Two-electron density-matrix bounds for the 2-methylallyl radical (C₄H₇) with C1–H1 and C4–H6 at 1.6 Å, (7e, 7o)

The model geometry is Cs, with these bond lengths in Å: C1–C2, C2–C4 1.38; C2–C3 1.51; C1–H1, C4–H6 1.08; C1–H2, C4–H7 1.07; C3–H3, C3–H4 1.09; C3–H5 1.09. Angles: C1–C2–C3 119°, H5–C3–C2 110°, H3–C3–C2 111°, H1–C1–C2 121°, H2–C1–C2 122°. Dihedrals: C1–C2–C3–H5 90°, H3–C3–C2–C1 −151°, H1–C1–C2–C3 −179°, H2–C1–C2–C3 1°, H4–C3–C2–C1 −29°. From there C1–H1 and C4–H6 are set to 1.6 Å, the pieces moving rigidly. H is the Coulomb Hamiltonian of 7 electrons in the 7 natural orbitals of a ²A″ CASSCF/6-31G solution, with 12 inner orbitals (8 a′, 4 a″) kept full. This finite model is defined by its integrals in double precision, and its lower bounds say nothing about the continuum.

Orbitals (Cs labels; main atomic weights):
1 (a′): σ(C1–H1, C4–H6); H1/H6 1s 52%, C1/C4 2p 39%
2 (a″): σ(C1–H1, C4–H6); H1/H6 1s 46%, C1/C4 2p 40%
3 (a′): π(C1–C2, C2–C4); C1/C4 2p 52%, C2 2p 47%
4 (a″): nonbonding; C1/C4 2p 99%
5 (a′): π*(C1–C2, C2–C4); C2 2p 49%, C1/C4 2p 48%
6 (a″): σ*(C1–H1, C4–H6); H1/H6 1s 54%, C1/C4 2p 31%
7 (a′): σ*(C1–H1, C4–H6); H1/H6 1s 48%, C1/C4 2p 37%

The determinant Φ with occupations |2221000⟩ and unpaired spins up lies at −155.2487 hartree. E is H's lowest doublet eigenvalue, in millihartree (mEh) from there, and −E will be called the correlation energy. How closely does each positivity condition bound E, and what does it forbid?

Energy bounds are rounded outwards (lower ones down, upper ones up). The gaps and percentages that follow come from the printed numbers, and are rounded down where marked ≥.

⟨H⟩ is linear in the one- and two-electron density matrices (the moments), so its minimum under conditions that every state obeys is a lower bound, here certified in interval arithmetic. The minimizing moments are called the optimum. With annihilators a, occupations n = a†a and their total N, ⟨B†B⟩ ≥ 0 for any linear combination B of monomials aa (D), a†a† (Q) or a†a (G). For aaa (T1) or a†aa (T2), the three-electron terms cancel in ⟨B†B + BB†⟩ ≥ 0. With S_z = S = 1/2, the sum rules are ⟨X(N↑ − 4)⟩ = ⟨X(N↓ − 3)⟩ = ⟨XS₊⟩ = 0 for X = 1 or a†a. They fix 6 ↑↑, 12 ↑↓ and 3 ↓↓ electron pairs, and 3, 12 and 6 hole pairs. The 903 distinct moments fill blocks of these sizes.
operators | A′ | A″
D, Q, ΔS_z = 0 | 25 | 24
D, Q, ΔS_z = ±1 | 9 | 12
G, ΔS_z = 0 | 50 | 48
G, ΔS_z = ±1 | 25 | 24
T1, ΔS_z = ±1/2 | 72 | 75
T1, ΔS_z = ±3/2 | 16 | 19
T2, ΔS_z = ±1/2 | 244 | 246
T2, ΔS_z = ±3/2 | 72 | 75

H couples Φ by V = 119 mEh to a function with occupations |2211100⟩ that lies Δ = 493 above it, so those two alone reach about Δ/2 − √(V² + Δ²/4) = −27. Full CI (392 ²A″ functions) gives a state Ψ with the leading weights |2221000⟩ 0.834, |2211100⟩ 0.050, |1121011⟩ 0.034, |2201200⟩ 0.018, |2021020⟩ 0.011, |0221002⟩ 0.0085 and occupations 1.915, 1.904, 1.897, 1.000, 0.102, 0.091, 0.090. Ψ proves E ≤ −124.059 and is numerically exact, so a lower bound's gap to that is its own slack. Among cheaper upper bounds, CISD (85 functions) gives −112.1, CISDT (233 functions) gives −118.4 and CISDTQ (353 functions) gives −123.68, with excitations counted by orbital occupations.

In the ladder, Pauli caps each spin orbital at one electron. An eigenvalue is the least value of a condition's mean square over B with coefficients of norm 1, and the last column has those below −10⁻⁵ of the next two conditions, at each optimum.
conditions | E ≥ | gap | gap over −E | seconds | eigenvalues
D | −2684 | 2559.941 | 2063% | 0.3 | Q −2.5, G −8.8
D+Pauli | −2212 | 2087.941 | 1683% | 0.3 | Q −1.0, G −4.6
DQ | −876 | 751.941 | 606% | 0.3 | G −1.9, T1 −0.43
DG | −133.78 | 9.721 | 7.8% | 0.5 | Q −0.032, T1 −0.030
DQG | −131.06 | 7.001 | 5.6% | 0.6 | T1 −0.012, T2 −0.020
DQG+T1 | −125.981 | 1.922 | 1.5% | 1.1 | T2 −0.0036
DQG+T2 | −124.395 | 0.336 | 0.27% | 6.0 | –
DQG+T1+T2 | −124.394 | 0.335 | 0.27% | 7.9 | –

D alone lets orbital 2 [σ(C1–H1, C4–H6)] hold 3.19 electrons, and Pauli closes 18% of the D gap.

The D+Pauli optimum violates Q, for example on orbitals 1 [σ(C1–H1, C4–H6)] and 4 [nonbonding]. For B = a†₁↑a†₄↑, B†B = (1−n₁↑)(1−n₄↑) = 1 − n₁↑ − n₄↑ + n₁↑n₄↑ has the mean 0.002 in Ψ, but −0.898 in that optimum. In all, Q closes 64% of the D+Pauli gap. Imposing this inequality alone gives E ≥ −2206, or 0.4% of the gain from Q. All of Q on these 2 orbitals gives E ≥ −2187, or 1.9% of that gain.

The DQ optimum violates G, for example on orbitals 1, 2 [σ(C1–H1, C4–H6)], 4 [nonbonding] and 5 [π*(C1–C2, C2–C4)]. Take B₁ = a†₂↑a₅↓ and B₂ = a†₁↑a₄↓.
rounded mean of | Ψ | DQ
B₁†B₁ = (1−n₂↑)n₅↓ = n₅↓ − n₂↑n₅↓ | 0.002 | −0.044
B₂†B₂ = (1−n₁↑)n₄↓ = n₄↓ − n₁↑n₄↓ | 0.003 | −0.144
B₁†B₂ = a†₅↓a₂↑a†₁↑a₄↓ = −a†₁↑a†₅↓a₄↓a₂↑ | 0.000 | −0.549
The last column's −0.144 for B₂ is already impossible, and the cross term makes it worse. For B = B₁ + B₂, ⟨B†B⟩ = −0.044 − 0.144 − 2×0.549 = −1.286, against 0.005 in Ψ. In all, G closes 99.1% of the DQ gap. Imposing this 2×2 block alone gains next to nothing. All of G on these 4 orbitals gives E ≥ −865, or 1.5% of the gain from G.

The DG optimum violates Q, for example on orbitals 1, 2 [σ(C1–H1, C4–H6)] and 6, 7 [σ*(C1–H1, C4–H6)]. Take B₁ = a†₂↑a†₆↑ and B₂ = a†₁↑a†₇↑.
rounded mean of | Ψ | DG
B₁†B₁ = (1−n₂↑)(1−n₆↑) = 1 − n₂↑ − n₆↑ + n₂↑n₆↑ | 0.020 | 0.012
B₂†B₂ = (1−n₁↑)(1−n₇↑) = 1 − n₁↑ − n₇↑ + n₁↑n₇↑ | 0.018 | 0.007
B₁†B₂ = a₆↑a₂↑a†₁↑a†₇↑ = a†₁↑a†₇↑a₆↑a₂↑ | −0.018 | −0.016
In the last column the cross term's size exceeds the Cauchy–Schwarz limit √(0.012×0.007) = 0.009. For B = B₁ + B₂, ⟨B†B⟩ = 0.012 + 0.007 − 2×0.016 = −0.013, against 0.002 in Ψ. In all, Q closes 28% of the DG gap. Imposing this 2×2 block alone gives E ≥ −133.72, or 2.2% of the gain from Q. All of Q on these 4 orbitals gives E ≥ −133.23, or 20% of that gain.

The DQG optimum violates T1, for example on orbitals 3 [π(C1–C2, C2–C4)], 4 [nonbonding] and 5 [π*(C1–C2, C2–C4)]. For B = a₅↑a₄↑a₃↑ (braces are anticommutators), {B†, B} = n₃↑n₄↑n₅↑ + (1−n₃↑)(1−n₄↑)(1−n₅↑) = 1 − n₃↑ − n₄↑ − n₅↑ + n₃↑n₄↑ + n₃↑n₅↑ + n₄↑n₅↑ has the mean 0.001 in Ψ, but −0.005 in that optimum. In all, T1 closes 73% of the DQG gap. Imposing this inequality alone gives E ≥ −130.88, or 3.5% of the gain from T1. All of T1 on these 3 orbitals gives E ≥ −130.76, or 5.9% of that gain.

The DQG optimum violates T2, for example on orbitals 3 [π(C1–C2, C2–C4)], 4 [nonbonding] and 5 [π*(C1–C2, C2–C4)]. Take B₁ = a†₅↓a₄↑a₃↑ and B₂ = a†₃↓a₅↑a₄↑.
rounded mean of | Ψ | DQG
{B₁†, B₁} = n₃↑n₄↑(1−n₅↓) + (1−n₃↑)(1−n₄↑)n₅↓ = n₅↓ + n₃↑n₄↑ − n₃↑n₅↓ − n₄↑n₅↓ | 0.911 | 0.918
{B₂†, B₂} = (1−n₃↓)n₄↑n₅↑ + n₃↓(1−n₄↑)(1−n₅↑) | 0.029 | 0.018
{B₁†, B₂} = [n₄↑ + (1−n₄↑)]a†₃↑a†₃↓a₅↓a₅↑ = a†₃↑a†₃↓a₅↓a₅↑ | −0.136 | −0.152
In the last column the cross term's size exceeds the Cauchy–Schwarz limit √(0.918×0.018) = 0.129. For B = B₁ + 5B₂, ⟨B†B + BB†⟩ = 0.918 + 25×0.018 − 10×0.152 = −0.152, against 0.276 in Ψ. In all, T2 closes 95% of the DQG gap. Imposing this 2×2 block alone gives E ≥ −130.98, or 1.2% of the gain from T2. All of T2 on these 3 orbitals gives E ≥ −130.56, or 7.5% of that gain.

The DQG+T1 optimum violates T2, for example on orbitals 2 [σ(C1–H1, C4–H6)], 4 [nonbonding], 5 [π*(C1–C2, C2–C4)] and 6, 7 [σ*(C1–H1, C4–H6)]. Take B₁ = a†₂↓a₇↑a₆↑, B₂ = a†₄↓a₆↑a₅↑ and B₃ = a†₆↓a₇↑a₆↑.
rounded mean of | Ψ | DQG+T1
{B₁†, B₁} = (1−n₂↓)n₆↑n₇↑ + n₂↓(1−n₆↑)(1−n₇↑) = n₂↓ − n₂↓n₆↑ − n₂↓n₇↑ + n₆↑n₇↑ | 0.90620 | 0.90780
{B₂†, B₂} = (1−n₄↓)n₅↑n₆↑ + n₄↓(1−n₅↑)(1−n₆↑) | 0.00685 | 0.00599
{B₃†, B₃} = n₆↑(1−n₆↓)n₇↑ + (1−n₆↑)n₆↓(1−n₇↑) | 0.00290 | 0.00254
{B₁†, B₂} = [n₆↑ + (1−n₆↑)]a†₄↓a†₇↑a₅↑a₂↓ = a†₄↓a†₇↑a₅↑a₂↓ | −0.00364 | −0.00489
{B₁†, B₃} = −[n₆↑n₇↑ − (1−n₆↑)(1−n₇↑)]a†₆↓a₂↓ = (1 − n₆↑ − n₇↑)a†₆↓a₂↓ | 0.02967 | 0.03006
{B₂†, B₃} = −[n₆↑ + (1−n₆↑)]a†₅↑a†₆↓a₇↑a₄↓ = −a†₅↑a†₆↓a₇↑a₄↓ | −0.00287 | −0.00357
For B = B₁ − 13B₂ − 24B₃, the last column gives ⟨B†B + BB†⟩ = 0.90780 + 169×0.00599 + 576×0.00254 + 26×0.00489 − 48×0.03006 − 624×0.00357 = −0.16027, against 0.61385 in Ψ. In all, T2 closes 83% of the DQG+T1 gap. Imposing this 3×3 block alone gains next to nothing. All of T2 on these 5 orbitals gives E ≥ −125.978, or 0.2% of the gain from T2.

The optima's moments, here and above, are uncertified. In this selection, n with no arrow counts both spins, and S is an orbital's spin.
rounded mean of | Ψ | DQG+T1+T2 | DQG+T1 | DQG | DQ
n₁ | 1.915 | 1.915 | 1.914 | 1.913 | 1.000
n₂ | 1.904 | 1.903 | 1.900 | 1.894 | 1.000
n₃ | 1.897 | 1.897 | 1.897 | 1.894 | 1.000
n₄ | 1.000 | 1.000 | 1.000 | 1.000 | 1.000
n₅ | 0.102 | 0.103 | 0.102 | 0.105 | 1.000
n₆ | 0.091 | 0.091 | 0.093 | 0.096 | 1.000
n₇ | 0.090 | 0.090 | 0.094 | 0.099 | 1.000
a†₅↑a†₅↓a₃↓a₃↑ | −0.136 | −0.136 | −0.136 | −0.152 | 0.007
a†₆↑a†₆↓a₂↓a₂↑ | −0.107 | −0.108 | −0.108 | −0.111 | 0.122
a†₇↑a†₇↓a₁↓a₁↑ | −0.097 | −0.097 | −0.096 | −0.100 | 0.102
S₁·S₂ | −0.028 | −0.028 | −0.026 | −0.027 | 0.060
S₃·S₄ | −0.027 | −0.027 | −0.028 | −0.028 | 0.047

So −124.394 ≤ E ≤ −124.059. CISD provably holds at least 112.1/131.06 ≥ 85.5% of the correlation energy by DQG, and 112.1/124.394 ≥ 90.1% by DQG+T1+T2.